Barta's bound for the XXZ model on a polyhedron of 14 triangles and 6 quadrilaterals

For 15 spins 1/2, H = Σ (−SᵢˣSⱼˣ − SᵢʸSⱼʸ + SᵢᶻSⱼᶻ) over 33 bonds: the path 1–2–…–15, 1–7, 1–8, 1–10, 2–4, 2–6, 3–5, 3–6, 4–10, 4–11, 5–12, 6–13, 7–9, 7–13, 8–10, 9–14, 11–14, 11–15, 12–15, 13–15. Bound the lowest energy E with total Sᶻ = 1/2, and the step from E to the lowest energy with Sᶻ = 3/2.

Bounds are rounded outwards (lower ones down, upper ones up) unless marked “about”. Errors and the step's range come from the printed bounds.

Every exchange element is −1/2, though the graph has odd loops, so E ≥ min Hψ/ψ for any ψ > 0 on the 6435 configurations with 7 spins down. If a counts antiparallel bonds, ψ = 1 has Hψ/ψ = 8.25 − a. As a is at most 24 and averages 33×2×7×8/(15×14) = 88/5, −15.75 ≤ E ≤ −9.350.

Take ψ = tᵃ with t = 1.21. Exchanging an antiparallel bond's spins adds −½t^(the change in a) to the diagonal energy. The worst configuration at each a:
a | configurations | down spins of the worst | Hψ/ψ
24 | 36 | {1,4,5,6,9,11,13} | −3.75 − ½(2 + 6t⁻¹ + 4t⁻² + 4t⁻³ + 4t⁻⁴ + 4t⁻⁵) ≥ −11.429
23 | 96 | {1,3,4,9,11,12,13} | −3.25 − ½(t + 3 + 4t⁻¹ + 7t⁻² + 4t⁻³ + 2t⁻⁴ + 2t⁻⁵) ≥ −11.380
22 | 183 | {1,3,6,8,11,12,14} | −2.75 − ½(t² + t + 3 + 7t⁻¹ + 8t⁻² + 2t⁻³) ≥ −11.777
21 | 396 | {1,3,4,7,9,11,12} | −2.25 − ½(2t² + 4t + 2 + 3t⁻¹ + 8t⁻² + 2t⁻³) ≥ −11.671
20 | 681 | {3,6,7,9,10,11,12} | −1.75 − ½(t² + 5t + 7 + 5t⁻¹ + 2t⁻²) ≥ −11.757
19 | 1050 | {1,4,5,7,9,11,12} | −1.25 − ½(2t³ + 4t² + 4t + 2 + t⁻¹ + 4t⁻² + 2t⁻³) ≥ −11.714
18 | 1101 | {1,4,6,7,10,11,13} | −0.75 − ½(2t³ + 12t + 2 + 2t⁻¹) ≥ −11.609
17 | 936 | {1,3,5,7,8,12,15} | −0.25 − ½(4t³ + 3t² + 5t + 3 + 2t⁻¹) ≥ −11.341
16 | 753 | {1,4,5,7,10,11,12} | 0.25 − ½(t⁵ + 6t³ + 3t² + t + 3 + t⁻¹ + t⁻³) ≥ −11.359
15 | 456 | {1,4,5,9,10,11,12} | 0.75 − ½(2t⁵ + 5t³ + 2t² + 2t + 2 + 2t⁻²) ≥ −10.630
14 | 309 | {3,5…9,12} | 1.25 − ½(t⁵ + t⁴ + 6t³ + 5t² + t⁻¹) ≥ −10.507
13 | 228 | {1,4,5,8,10,11,12} | 1.75 − ½(4t⁵ + 5t³ + 4t²) ≥ −10.795
12 | 105 | {1,5,7,8,9,10,12} | 2.25 − ½(2t⁶ + 4t⁴ + 2t² + 4t) ≥ −9.060
11 | 66 | {1,2,3,4,8,10,11} | 2.75 − ½(4t⁵ + 5t³ + 2t²) ≥ −8.331
10 | 27 | {2…6,10,11} | 3.25 − ½(2t⁶ + 2t⁴ + 4t³ + 2t) ≥ −6.786
9 | 12 | {1…7} | 3.75 − ½(3t⁶ + t⁴ + 2t³ + 2t² + t) ≥ −5.871
So E ≥ −11.777. Raising t worsens the row a = 20, and lowering it a = 22. Numerically, those values of a hold 19% and 12% of the true state's weight.

For comparison, H is half the sum of the stars of 4 and 5 bonds around every site, with the minima −(4 + 2)/4 and −(5 + 2)/4, so E ≥ ½(−9×1.5 − 6×1.75) = −12.

The eigenvector certifies −10.87576 ≤ E ≤ −10.87575. Barta's and Rayleigh's bounds, each optimized, with parameters counted after symmetry and errors relative to that upper end:
  tᵃ (1 parameter): −11.759 (8.1%) and −10.767 (1.0%)
  a factor per bond and site (7 parameters): −11.603 (6.7%) and −10.798 (0.71%)
  + pairs at distance 2 (13 parameters, 0.2 s): −11.293 (3.8%) and −10.864 (0.11%)
  + all pairs (15 parameters, 0.1 s): −11.207 (3.0%) and −10.8680 (0.071%)
Rayleigh's best t is about 1.265, and at its unrounded value Barta's bound is about −13.0.

With 6 spins down, such functions give [−10.69, −10.179]. So by them alone the step lies between −10.69 + 10.868 = 0.178 and −10.179 + 11.207 = 1.028. That sector's eigenvector certifies [−10.19651, −10.19650], and the two eigenvectors narrow the difference to [0.67924, 0.67926].